Handy–Bessis bounds for the potential 6/r⁴ − 0.5/r + 0.25r² (two dimensions, ℓ = 1)

A particle in two dimensions has H = ½p² + V(r), with V = 6/r⁴ − 0.5/r + 0.25r² and ħ = m = 1. Its angular momentum is ℓ = 1. Bound the lowest level of this sector, E₀.

Bounds, including derived ones, are rounded outwards (lower ones down, upper ones up). Widths and widening factors come from the printed numbers, and keep two significant digits.

The reduced radial function u obeys −0.5u″ + Uu = Eu, with U = 6r⁻⁴ + 0.375r⁻² − 0.5r⁻¹ + 0.25r², and vanishes at the origin faster than any power. The lowest state has no node, so μₜ = ∫rᵗu dr are the moments of a positive measure. For a test function h, (H − E)h = R with
  R = −0.5h″ + (0.25r² − 0.5r⁻¹ + 0.375r⁻² + 6r⁻⁴ − E)h.
At E = E₀, ∫Ru dr = 0. Taking h = rᵗ for any integer t gives
  0.25μₜ₊₂ − Eμₜ − 0.5μₜ₋₁ − 0.125(2t + 1)(2t − 3)μₜ₋₂ + 6μₜ₋₄ = 0
With μ₀ = 1, in terms of E, μ₁, μ₋₁, μ₂, μ₋₂ and μ₃,
  μ₋₄ = (8E + 4μ₋₁ − 2μ₂ − 3μ₋₂)/48
  μ₋₅ = (20 − 96μ₁ + 40Eμ₁ − 15μ₋₁ + 384Eμ₋₁ + 192μ₋₂ − 10μ₃)/2304
  μ₋₃ = (4 + 8Eμ₁ − 3μ₋₁ − 2μ₃)/48
  μ₋₆ = (−80 + 168E + 32Eμ₁ + 72μ₋₁ − 42μ₂ − 63μ₋₂ + 384Eμ₋₂ − 8μ₃)/2304

Their Hankel matrix must be positive, also when weighted by r. Where that fails, some h has R > 0, which the integral above forbids at E₀. At E = 1.54,
  h = r² − 13r + 51.8 − 56r⁻¹ + 20r⁻²
  h″ = 2 − 112r⁻³ + 120r⁻⁴
  R = 0.25r⁴ − 3.25r³ + 11.41r² + 5.52r − 68.897 + 55.465r⁻¹ + 22.625r⁻² − 53r⁻³ + 258.3r⁻⁴ − 336r⁻⁵ + 120r⁻⁶
R is positive for r > 0, with minimum 0.035 at r ≈ 2.06. As h > 0 too, the local energy E + R/h exceeds E, and E₀ > 1.54 (Barta).
At E = 1.8,
  h = r³ − 10r² + 35r − 51.6 + 39.4r⁻¹ − 16r⁻² + 3r⁻³
  h″ = 6r − 20 + 78.8r⁻³ − 96r⁻⁴ + 36r⁻⁵
  R = 0.25r⁵ − 2.5r⁴ + 6.95r³ + 4.6r² − 50.775r + 77.63 − 25.245r⁻¹ − 70.25r⁻² + 187.975r⁻³ − 269.1r⁻⁴ + 219.525r⁻⁵ − 96r⁻⁶ + 18r⁻⁷
R is positive for r > 0, with minimum 0.071 at r ≈ 1.96. Also h > 0, so E₀ > 1.8.
At E = 2.3,
  h = r⁴ − 16r³ + 100r² − 310r + 515.36 − 490.7r⁻¹ + 270r⁻² − 80r⁻³ + 10r⁻⁴
  h″ = 12r² − 96r + 200 − 981.4r⁻³ + 1620r⁻⁴ − 960r⁻⁵ + 200r⁻⁶
  R = 0.25r⁶ − 4r⁵ + 22.7r⁴ − 41.2r³ − 98.785r² + 582.325r − 1019.328 + 638.68r⁻¹ + 420.11r⁻² − 1504.3125r⁻³ + 2400.41r⁻⁴ − 2499.2r⁻⁵ + 1523.75r⁻⁶ − 480r⁻⁷ + 60r⁻⁸
R is positive for r > 0, with minimum 0.049 at r ≈ 1.58. Here h changes sign at r ≈ 0.888 and 3.75. Kept only where h < 0, so that hR < 0, the test function is a trial state of energy below E, so E₀ < 2.3.
The table has the best bounds found as more moments are used, each with an exactly checked h. Diagonalization guides the search for E. The interval's width is relative to the first excitation energy in this sector, E₁ − E₀ ≈ 1.61.

moments | matrix size | E₀ | width | seconds
r⁻⁴ to r² | 4 | ≥ 1.20 | — | 0.02
r⁻⁵ to r³ | 5 | ≥ 1.20 | — | 0.02
r⁻⁶ to r⁴ | 6 | ≥ 1.58 | — | 0.04
r⁻⁷ to r⁵ | 7 | [1.89, 4.62] | 1.7 | 0.07
r⁻⁸ to r⁶ | 8 | [1.89, 2.23] | 0.21 | 0.07
r⁻⁹ to r⁷ | 9 | [2.06, 2.23] | 0.11 | 0.08
r⁻¹¹ to r⁹ | 11 | [2.091, 2.122] | 0.019 | 0.1
r⁻¹³ to r¹¹ | 13 | [2.1117, 2.1158] | 0.0025 | 0.2
r⁻¹⁵ to r¹³ | 15 | [2.11380, 2.11440] | 3.7×10⁻⁴ | 0.2
r⁻¹⁷ to r¹⁵ | 17 | [2.11385, 2.113946] | 6.0×10⁻⁵ | 0.3
r⁻²¹ to r¹⁹ | 21 | [2.11391080, 2.1139125] | 1.1×10⁻⁶ | 0.6

With moments from r⁻¹¹ to r⁹: leaving out the matrix weighted by r widens the interval to [1.76, 37.86], by a factor of 1200.

Let E* be the lowest level for ℓ = 2. With test functions h,
  R = −0.5h″ + (0.25r² − 0.5r⁻¹ + 1.875r⁻² + 6r⁻⁴ − E)h
  0.25μₜ₊₂ − Eμₜ − 0.5μₜ₋₁ − 0.125(2t + 3)(2t − 5)μₜ₋₂ + 6μₜ₋₄ = 0
  μ₋₄ = (8E + 4μ₋₁ − 2μ₂ − 15μ₋₂)/48
  μ₋₅ = (−28 − 96μ₁ − 56Eμ₁ + 105μ₋₁ + 384Eμ₋₁ + 192μ₋₂ + 14μ₃)/2304
  μ₋₃ = (4 + 8Eμ₁ − 15μ₋₁ − 2μ₃)/48
At E = 2.2,
  h = r³ − 10.6r² + 40r − 65.5 + 54.6r⁻¹ − 23r⁻² + 4r⁻³
  h″ = 6r − 21.2 + 109.2r⁻³ − 138r⁻⁴ + 48r⁻⁵
  R = 0.25r⁵ − 2.65r⁴ + 7.8r³ + 6.445r² − 70.175r + 109.075 − 5.37r⁻¹ − 163.1125r⁻² + 290.475r⁻³ − 369.125r⁻⁴ + 311.1r⁻⁵ − 138r⁻⁶ + 24r⁻⁷
R is positive for r > 0, with minimum 0.021 at r ≈ 2.09. Also h > 0, so E* > 2.2.
Moments from r⁻²¹ to r¹⁹ put E* in [2.45284036, 2.4528427], and E* − E₀ in [0.33892786, 0.33893190].